The ground-state spin of Mn₁₂ as a 12-site fragment of the triangular lattice

Sites 1, 2, 3, 4, 6, 7, 8, 9 are Mn³⁺ (s = 2); sites 5, 10, 11, 12 are Mn²⁺ (s = 5/2). H = Σ J Sᵢ·Sⱼ over 19 bonds (model values, cm⁻¹):
J = 10 on 1–3, 1–4, 2–6, 2–7, 3–4, 4–8, 6–7, 6–9, 8–9
J = −4 on 8–11, 9–11
J = 3 on 10–11, 11–12
J = −2 on 4–5, 5–6, 5–8, 5–9, 8–10, 9–12
Without diagonalizing, which total spin from 0 to 26 has the least energy E(S)? M is the total Sᶻ.

Bounds are rounded outwards (lower ones down, upper ones up). Differences and the percentage come from the printed bounds.

Lieb–Mattis fails on the loop 1–3–4–1, with its 3 antiferromagnetic bonds. A best collinear state turns 3, 6, 8, 11 down and frustrates 1–4, 2–7, 5–6, 5–8, 8–10, 9–11, for an energy −497.5 + 2×130 = −237.5 and |M| = 9. Others tie with it at |M| = 0, 1, 4 and 5. A matrix-product state certifies E(1) ≤ −356.78. Any sector with a lower bound above that is out.

Split H − 20M into solvable pieces, whose minima add up to a lower bound. S(A) sums the spins on the sites A, and a ⊗ b → c gives the sizes of two spins and of their sum. M′ is a piece's own M:
  −2 S₄·S₅ is least at 2 ⊗ 5/2 → 9/2: 2×(−5) = −10; likewise S₅·S₆
  10 S₄·S₈ is least at 2 ⊗ 2 → 0: 10×(−6) = −60; likewise S₆·S₉
  −2 S₅·S₈ is least at 5/2 ⊗ 2 → 9/2: 2×(−5) = −10; likewise S₅·S₉
  10 S₈·S₉ − 20M′ is least at 2 ⊗ 2 → 1: 10×(−5) − 20×1 = −70
  −2 S₈·S₁₀ is least at 2 ⊗ 5/2 → 9/2: 2×(−5) = −10; likewise S₉·S₁₂
  −4 S₈·S₁₁ is least at 2 ⊗ 5/2 → 9/2: 4×(−5) = −20; likewise S₉·S₁₁
  3 S₁₁·S(10,12) − 20M′ is least at 5/2 ⊗ 5 → 13/2: 3×5 − 20×(13/2) = −115
  5 S(1,3,4)² − 20M′ is least at spin 1: 5×2 − 20×1 = −10; likewise S(2,6,7)²
The pieces' fields total 20 on 1, 2, 3, 4, 6…12; 0 on 5. The field missing on single spins costs at most 20×(5/2) = 50. Subtract the squares' s(s+1) terms, 180. The sum is −2×10 − 2×60 − 2×10 − 70 − 2×10 − 2×20 − 115 − 2×10 − 50 − 180 = −655, so at M = S, E(S) ≥ −655 + 20S. That reaches −356.78 at S ≈ 14.91, and excludes S ≥ 15.

A moment bound minimizes ⟨H⟩ requiring only ⟨O†O⟩ ≥ 0 for spin polynomials O of a given degree (at degree 3, scalars and vectors on connected sites), and that S² acts as S(S+1) in the moments used. Optimality adds two facts about a sector's lowest state: ⟨[H, Sᵢ·Sⱼ×Sₖ]⟩ = 0, and ⟨[O, [H, O]]⟩ ≥ 0 for O = Σ c Sᵢ·Sⱼ. Certified bounds on E(S) (costs are for S = 4), with a dash where one wasn't run:
S | multiplets | degree 1 (26 moments, <0.1 s) ≥ | degree 2 (654, 0.9 s) ≥ | + optimality (654, 1 s) ≥ | + degree 3 (2668, 12 s) ≥ | trial ≤
0 | 641,690 | −423.13 | −360.57 | −359.99 | −358.03 | −356.55
1 | 1,862,805 | −425.58 | −361.24 | −360.71 | −358.81 | −356.78
2 | 2,906,751 | −425.58 | −361.35 | −360.81 | −358.88 | −356.59
3 | 3,685,500 | −425.53 | −361.37 | −360.82 | −358.90 | −356.46
4 | 4,149,676 | −425.40 | −361.26 | −360.71 | −358.84 | −356.63
5 | 4,292,771 | −424.30 | −360.51 | −359.97 | −358.15 | −356.04
6 | 4,147,521 | −421.01 | −356.85 | −356.26 | – | –
7 | 3,775,926 | −416.44 | −351.04 | – | – | –
8 | 3,255,666 | −410.68 | −343.63 | – | – | –
9 | 2,666,095 | −403.74 | −334.83 | – | – | –
10 | 2,076,581 | −395.64 | −324.74 | – | – | –
11 | 1,538,976 | −386.37 | −313.41 | – | – | –
12 | 1,084,776 | −375.93 | −300.83 | – | – | –
13 | 726,396 | −364.33 | −287.02 | – | – | –
14 | 461,236 | −351.57 | – | – | – | –
The spins not listed are already excluded.

Degree 1 removes S = 14; degree 2 removes S = 7 to 13; optimality removes S = 6; degree 3 removes none. E(1) is enclosed to 2.03 cm⁻¹ (0.57% of 356.78). The bounds don't decide among S = 0 to 5. The trial energy for S = 4 is 0.15 cm⁻¹ above that for 1, and E(4) is enclosed to 2.21.